Bound states of a waveguide link with two leads

· ↑ · · A ·
· B C · D E
· F G H I ·
J K L M · ·
N O P · · ·
· · ↓ · · ·

The lettered columns are 2, 3, 3, 2, 3 and 3 wide, and the rows, from the top, 2, 2, 2, 3 and 3 high. Each arrow continues its row or column to infinity. With hard walls, bound the eigenvalues λₙ of −∇² below the continuum.

Bounds are rounded outwards (lower ones down, upper ones up). Gaps and binding energies come from the printed numbers.

The leads are 3 wide, so the continuum's edge is π²/9 = 1.096623. Hersch's method gives each shared border its own number p, and adds p∫ψ² over that border to the energy on one side and −p∫ψ² on the other, which changes nothing in total. Each piece then separates into intervals with these Robin coefficients at their ends (∞ at walls), and λ₁ is at least the lowest piece's level. The table gives each interval's two coefficients and its ground state, with rounded constants and coordinates measured within the piece, and adds up the exact levels, each rounded down.

piece | x ends: ground state | y ends: ground state | level ≥
A | (∞, ∞): sin(πx/3) | (−0.97, ∞): sinh(0.923(2−y)) | 1.096 − 0.852 = 0.244
B | (∞, 0): sin(πx/6) | (−0.36, 0.93): sinh(0.190(2−y) + 0.21) | 0.274 − 0.037 = 0.237
C | (0, ∞): cos(πx/6) | (−0.52, ∞): sinh(0.174(2−y)) | 0.274 − 0.031 = 0.243
D | (∞, 1.49): sin(0.871x) | (−0.73, 0.97): sinh(0.718(2−y) + 0.95) | 0.758 − 0.516 = 0.242
E | (−1.49, ∞): sinh(1.49(3−x)) | (∞, ∞): sin(πy/2) | −2.219 + 2.467 = 0.248
F | (∞, −0.03): sin(0.504x) | (−0.23, 0.36): sinh(0.128(2−y) + 0.37) | 0.253 − 0.017 = 0.236
G | (0.03, 0.57): sin(0.362(3−x) + 0.57) | (−0.12, 0.52): sin(0.329(2−y) + 0.56) | 0.131 + 0.107 = 0.238
H | (−0.57, 0.97): sinh(0.532(2−x) + 0.62) | (−0.09, ∞): sin(0.724(2−y)) | −0.283 + 0.523 = 0.240
I | (−0.97, ∞): sinh(0.964(3−x)) | (∞, 0.73): sin(1.08y) | −0.930 + 1.171 = 0.241
J | (∞, −0.6): sinh(0.395x) | (0.23, ∞): sin(0.639(3−y)) | −0.157 + 0.408 = 0.251
K | (0.6, 0): cos(0.348(3−x)) | (0.16, 0.23): cos(0.343y − 0.44) | 0.121 + 0.117 = 0.238
L | (0, 0.56): cos(0.341x) | (0.3, 0.12): cos(0.348y − 0.71) | 0.116 + 0.121 = 0.237
M | (−0.56, ∞): sinh(0.304(2−x)) | (∞, 0.09): sin(0.575y) | −0.093 + 0.330 = 0.237
N | (∞, −0.4): sin(0.380x) | (∞, −0.23): sin(0.312y) | 0.144 + 0.097 = 0.241
O | (0.4, −0.02): cos(0.291x − 0.94) | (∞, −0.16): sin(0.395y) | 0.084 + 0.156 = 0.240
P | (0.02, ∞): sin(0.536(3−x)) | (0.93, −0.3): sinh(0.207y + 0.23) | 0.287 − 0.043 = 0.244

The leads at B and P, with p = −0.93, have π²/9 − 0.93² ≥ 0.231. So λ₁ ≥ 0.231.

Cutting off a lead 1.5 widths down with a Robin wall of coefficient κ leaves a tail that costs at least its threshold minus κ². So λₙ is at least the smaller of that and the cut region's n-th level, which finite elements bound by Lehmann–Goerisch. The same functions, with tails that decay at the rate κ, give upper bounds. Binding is the edge minus the upper bound.

n | κ | lower | upper | binding/edge | gap/binding
1 | 0.9152 | 0.258842 | 0.258844 | 76.4% | 0.00024%
2 | 0.7529 | 0.529523 | 0.529527 | 51.7% | 0.00071%
3 | 0.6225 | 0.709015 | 0.709024 | 35.3% | 0.0023%
4 | 0.4223 | 0.918214 | 0.918238 | 16.3% | 0.013%
5 | 0.2845 | 1.01560 | 1.01563 | 7.39% | 0.037%

Neumann cuts at the arrows' tails leave level 6 at or above 1.150, so exactly five levels lie below the edge. The maps give the trial probabilities in percent (uncertified), with the sign of ψ, or ± where both signs matter.

n = 1, with under 1% in the leads (rounding makes the sum 101%):
 ·  ·  ·  · <1  ·
 ·  2  2  · <1 <1
 ·  8 12  1 <1  ·
 2 27 27  2  ·  ·
 1 10  7  ·  ·  ·

n = 2, with 1% in the leads:
  ·   ·   ·   ·  <1   ·
  ·  −5  −6   ·  <1  <1
  ·  −8 −19  −2  <1   ·
 +3 +13  ±8  −2   ·   ·
 +4 +22  +7   ·   ·   ·

n = 3, with 2% in the leads:
  ·   ·   ·   ·  <1   ·
  ·  −8  −2   ·  <1  <1
  · −13  ±4  +2  <1   ·
 −5 −14 +25  +7   ·   ·
 −2  ±4 +12   ·   ·   ·

n = 4, with 10% in the leads:
  ·   ·   ·   ·  <1   ·
  · +12  +3   ·  <1  <1
  ·  +5  ±4  −3  <1   ·
 −5  −7  ±8  −5   ·   ·
 −3  ±7 +28   ·   ·   ·

n = 5, with 3% in the leads:
  ·   ·   ·   ·  <1   ·
  ·  −4  −6   ·  −1  <1
  ·  +4 −10  −5  −1   ·
 −2 +21 ±11  −3   ·   ·
 −9 −18  ±2   ·   ·   ·